An electron in an island with two mirror planes and 6 facets

In nm, the crystal is cut out by z ≥ 0, x ≤ 3, z ≤ 2 and y + 2z ≤ 5, with their images under sign changes of x and y. Bound the lowest eigenvalue λ of the continuum −∇² with hard walls, and the confinement energy 38.1λ/m meV for an effective mass of m = 0.1 electron masses.

Bounds are rounded outwards (lower ones down, upper ones up). Gaps, percentages and energies in meV come from the printed bounds.

facet | copies | corners | area | distance from (0, 0, 1) | copies×area/distance
z = 0 | 1 | (−3, −5, 0), (3, −5, 0), (3, 5, 0), (−3, 5, 0) | 60 | 1 | 60
x = 3 | 2 | (3, −5, 0), (3, 5, 0), (3, 1, 2), (3, −1, 2) | 12 | 3 | 8
z = 2 | 1 | (−3, −1, 2), (3, −1, 2), (3, 1, 2), (−3, 1, 2) | 12 | 1 | 12
y + 2z = 5 | 2 | (−3, 1, 2), (3, 1, 2), (3, 5, 0), (−3, 5, 0) | 12√5 | 3√5/5 | 40

The volume is 20 + 24 + 4 + 24 = 72, and a ball of that volume has a lower level (Faber–Krahn), so λ ≥ 1.481. A trial state that is constant on scaled copies of the surface gives λ ≤ π²Σ(area/distance)/(3×volume) ≈ π²×120.00/(3×72.000), at most 5.484.

The section at height z has the area S = 60 − 24z for 0 ≤ z ≤ 2. By Faber–Krahn in the plane it costs at least V = (2.4048255…)²π/S, so the lowest level of −f″ + Vf is a lower bound. With each slab's least V, integrate −f″ + Vf = 2.98f downwards from f(2) = 0:

down to z | largest S | V ≥ | −f′/f
1.9 | 14.40 | 1.26 | 9.94
1.8 | 16.80 | 1.08 | 4.87
1.7 | 19.20 | 0.946 | 3.13
1.6 | 21.60 | 0.841 | 2.22
1.5 | 24.00 | 0.757 | 1.63
1.4 | 26.40 | 0.688 | 1.20
1.3 | 28.80 | 0.630 | 0.860
1.2 | 31.20 | 0.582 | 0.569
1.1 | 33.60 | 0.540 | 0.306
1 | 36.00 | 0.504 | 0.054
0.9 | 38.40 | 0.473 | −0.198
0.8 | 40.80 | 0.445 | −0.462
0.7 | 43.20 | 0.420 | −0.756
0.6 | 45.60 | 0.398 | −1.10
0.5 | 48.00 | 0.378 | −1.53
0.4 | 50.40 | 0.360 | −2.13
0.3 | 52.80 | 0.344 | −3.04
0.2 | 55.20 | 0.329 | −4.78
0.1 | 57.60 | 0.315 | −9.76
0 | 60.00 | 0.302 | −640

With no node, λ ≥ 2.98. Among states even under x → −x and y → −y, Liu's Crouzeix–Raviart bound (13779 faces) puts the first two levels above 2.85 and 4.36. Given the second, Lehmann–Goerisch turns each Ritz upper bound into a lower one, here with polynomials on 100 tetrahedra:

degree | functions | lower | upper | gap/upper | time
2 | 115 | 3.03 | 3.41 | 11% | 20 ms
3 | 406 | 3.300 | 3.315 | 0.45% | 40 ms
4 | 986 | 3.3098 | 3.3116 | 0.054% | 0.1 s
6 | 3413 | 3.31105 | 3.31126 | 0.0063% | 0.7 s

With 3.31105 ≤ λ ≤ 3.31126, the energy is 1261.51 to 1261.60 meV, of which Faber–Krahn proves 45% and the slices 90%. The lowest level that is odd under x → −x lies in [4.1311, 4.1345], by the same method, so it is 312.3 to 313.8 meV higher. The lowest level that is odd under y → −y lies in [4.765, 4.779], by the same method, so it is 553.8 to 559.3 meV higher.